A sum of squares for the cluster model in a field on a wheel with five spokes

Each site has a spin ½ with Pauli matrices X, Y, Z, and a string is a product of these. Enclose the lowest eigenvalue E₀ of
  (a) H = −4X₁Z₂Z₅Z₆ − Z₁X₂Z₃Z₆ − 4Z₂X₃Z₄Z₆ − Z₃X₄Z₅Z₆ − Z₁Z₄X₅Z₆ − 3Z₁Z₂Z₃Z₄Z₅X₆ − 2Y₁ − 3Y₂ − 2Y₃ − 3Y₄ − 3Y₅ − 3Y₆
  (b) H = −3X₁Z₂Z₅Z₆ − 3Z₁X₂Z₃Z₆ − 3Z₂X₃Z₄Z₆ − 3Z₃X₄Z₅Z₆ − 3Z₁Z₄X₅Z₆ − 4Z₁Z₂Z₃Z₄Z₅X₆ − X₁ − X₂ − X₃ − X₄ − X₅ − 2X₆

Bounds are rounded outwards (lower ones down, upper ones up). Unless stated otherwise, percentages come from the rounded numbers as printed.

(a) Giving each term its own lowest eigenvalue, E₀ ≥ −30. The aim is to write the energy as a constant plus squares A†A, whose means cannot be negative. H is unchanged by the site permutation (1 3)(4 5). Average the ground state over the group that this generates, and write ≃ between operators that then have equal means. Then H ≃ −8X₁Z₂Z₅Z₆ − Z₁X₂Z₃Z₆ − 2Z₁Z₄X₅Z₆ − 3Z₁Z₂Z₃Z₄Z₅X₆ − 4Y₁ − 3Y₂ − 6Y₄ − 3Y₆. In A†A, two strings with real coefficients leave a cross term only if they commute, and a relative factor i reverses that. Take
  A₁ = 4X₁Z₂Z₅X₆ − 2Z₃X₄Z₅X₆ − 3X₁X₂Z₅Z₆
    A₁² = 29 − 16X₁Z₂Z₃X₄ − 24Y₂Y₆
  A₂ = 6 − Z₁Z₂Z₃Z₄Z₅X₆ − 6Y₄ + 2iZ₂X₃X₄Z₆ + 2iZ₁X₄X₅Z₆
    A₂†A₂ = 81 − 12Z₁Z₂Z₃Z₄Z₅X₆ − 72Y₄ + 4Z₁Y₃Y₄Z₅Y₆ + 4Z₂Z₃Y₄Y₅Y₆ − 24Z₂X₃Z₄Z₆ − 24Z₁Z₄X₅Z₆ + 8Z₁Z₂X₃X₅ ≃ 81 − 12Z₁Z₂Z₃Z₄Z₅X₆ − 72Y₄ + 4Z₁Y₃Y₄Z₅Y₆ + 4Z₁Z₂Y₄Y₅Y₆ − 24X₁Z₂Z₅Z₆ − 24Z₁Z₄X₅Z₆ + 8X₁Z₂Z₃X₄
  A₃ = 4X₁Z₂Z₅Z₆ − 6Z₁X₂Z₃Z₆ − 5iZ₁X₂X₃Z₆
    A₃†A₃ = 77 − 48Y₁Y₂Z₃Z₅ − 60Y₃ ≃ 77 − 48Z₁Y₂Y₃Z₄ − 60Y₁
  A₄ = 6 − 4Z₁Z₂Z₃Z₄Z₅X₆ − 5Y₁ − iZ₂X₃X₄Z₆ − iZ₃X₄X₅Z₆
    A₄†A₄ = 79 − 48Z₁Z₂Z₃Z₄Z₅X₆ − 60Y₁ − 8Z₁Y₃Y₄Z₅Y₆ − 8Z₁Z₂Y₄Y₅Y₆
  A₅ = 9 − Z₁X₂Z₃Z₆ − 6Z₂X₃Z₄Z₆ − 3Y₂ − 3Y₆ + iZ₂Z₃Z₄Z₆ − iZ₁Z₂Z₅Z₆
    A₅†A₅ = 138 − 18Z₁X₂Z₃Z₆ − 108Z₂X₃Z₄Z₆ − 54Y₂ − 54Y₆ + 12Z₁Y₂Y₃Z₄ − 2Z₁Y₂Z₄ + 2Y₂Z₃Z₅ − 12Y₃ + 18Y₂Y₆ + 6X₂Z₃Z₄Z₆ − 6Z₁X₂Z₅Z₆ + 6Z₂Z₃Z₄X₆ − 6Z₁Z₂Z₅X₆ − 2Z₁Z₃Z₄Z₅ ≃ 138 − 18Z₁X₂Z₃Z₆ − 108X₁Z₂Z₅Z₆ − 54Y₂ − 54Y₆ + 12Z₁Y₂Y₃Z₄ − 12Y₁ + 18Y₂Y₆ − 2Z₁Z₃Z₄Z₅
Let W = 3A₁² + 6A₂†A₂ + A₃†A₃ + 3A₄†A₄ + 4A₅†A₅, and compare it with the energy term by term:
operator | coefficient in W | in 72H
X₁Z₂Z₅Z₆ | 6·(−24) + 4·(−108) = −576 | −576
Z₁X₂Z₃Z₆ | 4·(−18) = −72 | −72
Z₁Z₄X₅Z₆ | 6·(−24) = −144 | −144
Z₁Z₂Z₃Z₄Z₅X₆ | 6·(−12) + 3·(−48) = −216 | −216
Y₁ | −60 + 3·(−60) + 4·(−12) = −288 | −288
Y₂ | 4·(−54) = −216 | −216
Y₄ | 6·(−72) = −432 | −432
Y₆ | 4·(−54) = −216 | −216
X₁Z₂Z₃X₄ | 3·(−16) + 6·8 = 0 | 0
Y₂Y₆ | 3·(−24) + 4·18 = 0 | 0
Z₁Y₃Y₄Z₅Y₆ | 6·4 + 3·(−8) = 0 | 0
Z₁Z₂Y₄Y₅Y₆ | 6·4 + 3·(−8) = 0 | 0
Z₁Y₂Y₃Z₄ | −48 + 4·12 = 0 | 0
Z₁Z₃Z₄Z₅ | 4·(−2) = −8 | 0
1 | 3·29 + 6·81 + 77 + 3·79 + 4·138 = 1439 | 0
So 72H ≃ W − 1439 + 8Z₁Z₃Z₄Z₅. As ⟨W⟩ ≥ 0 and no string's mean exceeds 1 in size, E₀ ≥ (−1439 − 8)/72 = −1447/72 ≥ −20.0973.

For an upper bound, start from the state with Y₁ = Y₂ = Y₃ = Y₄ = Y₅ = Y₆ = 1. With c = cos θ and s = sin θ, U = exp(iθG/2) has U†PU = cP + i·sPG if P anticommutes with G. Apply U in turn for
  G = X₁Z₂X₅Z₆, c₁ = 12/13, s₁ = −5/13
  G = Z₂X₃X₄Z₆, c₂ = 12/13, s₂ = −5/13
  G = Z₁Z₂X₃Z₄Z₅X₆, c₃ = 40/41, s₃ = −9/41
Only products of the fixed strings have nonzero means in the starting state, so ⟨X₁Z₂Z₅Z₆⟩ = −s₁ = 5/13, ⟨Z₁X₂Z₃Z₆⟩ = ⟨Z₃X₄Z₅Z₆⟩ = ⟨Z₁Z₄X₅Z₆⟩ = 0, ⟨Z₂X₃Z₄Z₆⟩ = −s₂c₃ = 200/533, ⟨Z₁Z₂Z₃Z₄Z₅X₆⟩ = −c₂s₃ = 108/533, ⟨Y₁⟩ = ⟨Y₅⟩ = c₁c₃ = 480/533, ⟨Y₂⟩ = ⟨Y₆⟩ = c₁c₂c₃ = 5760/6929, ⟨Y₃⟩ = ⟨Y₄⟩ = c₂c₃ = 480/533. This gives ⟨H⟩ = −4·(5/13) − 4·(200/533) − 3·(108/533) − 2·(480/533) − 3·(5760/6929) − 2·(480/533) − 3·(480/533) − 3·(480/533) − 3·(5760/6929) ≤ −17.6406.

Hence −20.0973 ≤ E₀ ≤ −17.6406, a gap of 14% of the trial energy's depth below the spectrum's mean (at 0). Numerically (uncertified) E₀ ≈ −18.1299, so the lower bound has 80% of the slack. Of the unrounded lower bound's slack in the ground state, in shares rounded to add up, the squares in turn hold 9%, 18%, 15%, 24%, 29%, and the leftover terms 5%.

(b) Term by term, E₀ ≥ −26. H is unchanged by the site permutations (1 2 3 4 5) and (1 2)(3 5). Average the ground state over the group that these generate, and write ≃ between operators that then have equal means. Then H ≃ −15Z₁X₂Z₃Z₆ − 4Z₁Z₂Z₃Z₄Z₅X₆ − 5X₁ − 2X₆. Take
  A₁ = X₂ − 4X₅ − 4iZ₃X₄Y₅Z₆
    A₁†A₁ = 33 − 8X₂X₅ − 32Z₃X₄Z₅Z₆ ≃ 33 − 8X₁X₃ − 32Z₁X₂Z₃Z₆
  A₂ = 10 − 7X₁Z₂Z₅Z₆ − 2Z₁Z₂Z₃Z₄Z₅X₆ − 2X₂ − X₅ − X₆ − Z₂Z₃Y₅Y₆
    A₂² = 160 − 140X₁Z₂Z₅Z₆ − 40Z₁Z₂Z₃Z₄Z₅X₆ − 40X₂ − 20X₅ − 20X₆ − 20Z₂Z₃Y₅Y₆ + 28Y₁Z₃Z₄Y₆ − 14X₁Z₃X₅X₆ + 4Z₁Z₂Z₃Z₄Z₅ + 4Z₁Z₄X₅Z₆ + 4X₂X₅ + 4X₂X₆ + 2X₅X₆ ≃ 160 − 136Z₁X₂Z₃Z₆ − 40Z₁Z₂Z₃Z₄Z₅X₆ − 60X₁ − 20X₆ + 8Z₁Z₂Y₄Y₆ − 14X₁X₂Z₄X₆ + 4Z₁Z₂Z₃Z₄Z₅ + 4X₁X₃ + 6X₁X₆
  A₃ = Z₁Z₂Z₃Z₄Z₅X₆ + 2X₄ − 9X₆ − 9iX₁Z₂Z₅Y₆
    A₃†A₃ = 167 − 18Z₁Z₂Z₃Z₄Z₅ − 36X₄X₆ − 162X₁Z₂Z₅Z₆ ≃ 167 − 18Z₁Z₂Z₃Z₄Z₅ − 36X₁X₆ − 162Z₁X₂Z₃Z₆
Let W = 3A₁†A₁ + 6A₂² + A₃†A₃:
operator | in W | in 72H
Z₁X₂Z₃Z₆ | 3·(−32) + 6·(−136) − 162 = −1074 | −1080
Z₁Z₂Z₃Z₄Z₅X₆ | 6·(−40) = −240 | −288
X₁ | 6·(−60) = −360 | −360
X₆ | 6·(−20) = −120 | −144
X₁X₃ | 3·(−8) + 6·4 = 0 | 0
Z₁Z₂Y₄Y₆ | 6·8 = 48 | 0
X₁X₂Z₄X₆ | 6·(−14) = −84 | 0
Z₁Z₂Z₃Z₄Z₅ | 6·4 − 18 = 6 | 0
X₁X₆ | 6·6 − 36 = 0 | 0
1 | 3·33 + 6·160 + 167 = 1226 | 0
So 72H ≃ W − 1226 − 6Z₁X₂Z₃Z₆ − 48Z₁Z₂Z₃Z₄Z₅X₆ − 24X₆ − 48Z₁Z₂Y₄Y₆ + 84X₁X₂Z₄X₆ − 6Z₁Z₂Z₃Z₄Z₅. Thus E₀ ≥ (−1226 − 6 − 48 − 24 − 48 − 84 − 6)/72 = −721/36 ≥ −20.0278.

For an upper bound, take the state with Z₁Z₂Z₃Z₄Z₅X₆ = Z₁X₂Z₃Z₆ = Z₂X₃Z₄Z₆ = Z₁Z₄X₅Z₆ = X₁Z₂Z₅Z₆ = Z₃X₄Z₅Z₆ = 1. Only products of the fixed strings have nonzero means, so ⟨X₁⟩ = ⟨X₂⟩ = ⟨X₃⟩ = ⟨X₄⟩ = ⟨X₅⟩ = ⟨X₆⟩ = 0. This gives ⟨H⟩ = −3 − 3 − 3 − 3 − 3 − 4 = −19.

Hence −20.0278 ≤ E₀ ≤ −19, a gap of 5.4% of the trial energy's depth below the spectrum's mean (at 0). Numerically E₀ ≈ −19.3890, so the lower bound has 62% of the slack. The squares hold 10%, 16%, 11%, and the leftover terms 63%.